Forces and potentials from energy bounds for ¹Σg⁺, ³Σu⁺ and ¹Σu⁺ in C₂¹⁰⁺ at R = 0.2 bohr

Two electrons move in the continuum around fixed nuclei: C(1) and C(2) are a distance R apart, where R = 0.2. In atomic units Ĥ = h₁ + h₂ + 1/r₁₂, with h = −∇²/2 − 6/r_C(1) − 6/r_C(2). Energies omit the nuclear repulsion, 36/0.2 = 180. The point group is D∞h, of whose rotations about the z axis only multiples of 45° are used to sort the states. In each of the sectors ¹Σg⁺ (totally symmetric), ³Σu⁺ (transforming like z) and ¹Σu⁺, the levels are E₀ ≤ E₁ ≤ …, with each multiplet counted once. What does an enclosure of E₀ prove about the exact state?

Bounds are rounded outwards (lower ones and ρ down, upper ones up), and the factor 2λ + 2c − s is rounded up. Relative widths come from the printed numbers.

Certified lower bounds on the levels of h include −49.044 (1σg), −21.191 (1σu), −14.699 (2σg), −8.798 (2σu), −8.157 (3σg) and −4.818 (3σu). Their sums bound the levels of Ĥ, as the repulsion is positive. Bazley's projection, 1/r₁₂ ≥ (Q r₁₂ Q)⁻¹ with Q spanned by the pairs of 42 orbitals, restores part of it:

sector | some low configurations without repulsion | Bazley's E₀ ≥ | Bazley's E₁ ≥
¹Σg⁺ | (1σg)² −98.088, 1σg 2σg −63.743, 1σg 3σg −57.201 | −93.537 | −61.730
³Σu⁺ | 1σg 1σu −70.235, 1σg 2σu −57.842, 1σg 3σu −53.862 | −67.634 | −56.607
¹Σu⁺ | 1σg 1σu −70.235, 1σg 2σu −57.842, 1σg 3σu −53.862 | −66.755 | −56.465

A normalized ψ of K correlated Gaussians has λ = ⟨Ĥ⟩ and r = (Ĥ − λ)ψ. Even with half its kinetic energy, h is certified to stay above −74. So with T the electrons' kinetic energy and any s > 0, Ĥ + c ≥ (T + s)/2 for c = 148 + s/2. Given ρ ≤ E₁ and μ ≥ ⟨r|(Ĥ + c)⁻¹|r⟩, the weighted Temple inequality bounds λ − E₀ by ε = μ(ρ + c)/(ρ − λ). Where Bazley's bound on E₀ is closer, ε is the distance to that. The part χ of ψ orthogonal to the exact state lies above ρ and has ⟨χ|Ĥ − E₀|χ⟩ ≤ ε, so ‖χ‖² ≤ b = ε/(ρ − λ) and ⟨χ|T|χ⟩ ≤ τ = 2ε + (2λ + 2c − s)b. By hydrogen's inequality ⟨χ|1/r|χ⟩ ≤ ‖χ‖‖∇χ‖, its 1/r₁₂ is at most √(bτ), and its Σ1/r over both electrons twice that. For an operator A ≥ 0, √⟨A⟩ obeys the triangle inequality, so the exact mean lies between the two values (√⟨ψ|A|ψ⟩ ± √⟨χ|A|χ⟩)², once the larger is divided by 1 − b. Each step is rounded outwards, with μ covering the rounding of λ, and each ± has one more unit in its last digit for the rounding of the root before it.

¹Σg⁺ has ρ = −61.73, s = 50 and c = 173. Some smaller bases give:

K | λ | μ | ε | b | τ | √(T in ψ) ± √τ | exact T
16 | −93.2023 | 0.0138 | 0.0488 | 0.00156 | 0.269 | 7.686 ± 0.520 | [51, 68]
32 | −93.20744 | 0.000903 | 0.00320 | 0.000102 | 0.0176 | 7.687 ± 0.134 | [57.0, 61.2]
64 | −93.207763 | 4.87×10⁻⁵ | 0.000173 | 5.50×10⁻⁶ | 0.000949 | 7.6870 ± 0.0310 | [58.61, 59.57]

At K = 128 (21 s), λ = −93.2077789 and μ = 4.63×10⁻⁶. Rounding up, ε = 0.0000164, b = 0.0000164/31.4777789 = 5.22×10⁻⁷, τ = 2·0.0000164 + 109.59·5.22×10⁻⁷ = 9.01×10⁻⁵ and √(bτ) = 6.86×10⁻⁶.

A | mean in ψ | its root ± √(bound in χ) | exact mean | relative width
T | 59.089948 | 7.68700 ± 0.00951 | [58.94, 59.24] | 0.51%
1/r₁₂ | 4.767514 | 2.18346 ± 0.00263 | [4.756, 4.779] | 0.48%
Σ1/r_C(1) | 13.088770 | 3.61784 ± 0.00372 | [13.061, 13.116] | 0.42%

³Σu⁺ has ρ = −56.61, s = 50 and c = 173. Some smaller bases give:

K | λ | μ | ε | b | τ | √(T in ψ) ± √τ | exact T
16 | −67.575 | 0.0365 | 0.059 | 0.00539 | 0.985 | 7.411 ± 0.994 | [41, 72]
32 | −67.5885 | 0.00304 | 0.0323 | 0.00295 | 0.540 | 7.411 ± 0.736 | [44, 67]
64 | −67.58959 | 0.000150 | 0.00160 | 0.000146 | 0.0267 | 7.411 ± 0.165 | [52.5, 57.5]

At K = 128 (19 s), λ = −67.589645 and μ = 1.82×10⁻⁵. Rounding up, ε = 0.000193, b = 0.000193/10.979645 = 1.76×10⁻⁵, τ = 2·0.000193 + 160.83·1.76×10⁻⁵ = 0.00322 and √(bτ) = 0.000239.

A | mean in ψ | its root ± √(bound in χ) | exact mean | relative width
T | 54.92207 | 7.4109 ± 0.0569 | [54.0, 55.8] | 3.3%
1/r₁₂ | 2.59792 | 1.6118 ± 0.0156 | [2.54, 2.65] | 4.2%
Σ1/r_C(1) | 10.42580 | 3.2289 ± 0.0220 | [10.28, 10.57] | 2.8%

¹Σu⁺ has ρ = −56.47, s = 50 and c = 173. Some smaller bases give:

K | λ | μ | ε | b | τ | √(T in ψ) ± √τ | exact T
32 | −66.5211 | 0.00514 | 0.0596 | 0.00593 | 1.09 | 7.27 ± 1.06 | [38, 70]
64 | −66.52305 | 0.000316 | 0.00367 | 0.000366 | 0.0670 | 7.266 ± 0.260 | [49.0, 56.7]
128 | −66.523161 | 3.53×10⁻⁵ | 0.000410 | 4.08×10⁻⁵ | 0.00747 | 7.2660 ± 0.0866 | [51.5, 54.1]

At K = 256 (66 s), λ = −66.5231715 and μ = 7.11×10⁻⁶. Rounding up, ε = 0.0000825, b = 0.0000825/10.0531715 = 8.21×10⁻⁶, τ = 2·0.0000825 + 162.96·8.21×10⁻⁶ = 0.00151 and √(bτ) = 0.000112.

A | mean in ψ | its root ± √(bound in χ) | exact mean | relative width
T | 52.79514 | 7.2660 ± 0.0390 | [52.2, 53.4] | 2.3%
1/r₁₂ | 3.51359 | 1.8745 ± 0.0107 | [3.473, 3.555] | 2.3%
Σ1/r_C(1) | 10.23599 | 3.1994 ± 0.0151 | [10.13, 10.34] | 2.1%

The total energy E is E₀ ∈ [λ − ε, λ] plus the centres' own 180. The virial theorem gives the force on a uniform stretch, −R dE/dR = E + ⟨T⟩:

state | E | E + ⟨T⟩ | dE/dR | the frame tends to
¹Σg⁺ | [86.7922, 86.7923] | [145.7322, 146.0323] | [−730.2, −728.6] | expand
³Σu⁺ | [112.4101, 112.4104] | [166.4101, 168.2104] | [−841.1, −832.0] | expand
¹Σu⁺ | [113.4767, 113.4769] | [165.6767, 166.8769] | [−834.4, −828.3] | expand

The exact means are ordered (with overlapping ones in braces) as follows.
T: ¹Σu⁺ < ³Σu⁺ < ¹Σg⁺
1/r₁₂: ³Σu⁺ < ¹Σu⁺ < ¹Σg⁺
Σ1/r_C(1): {¹Σu⁺, ³Σu⁺} < ¹Σg⁺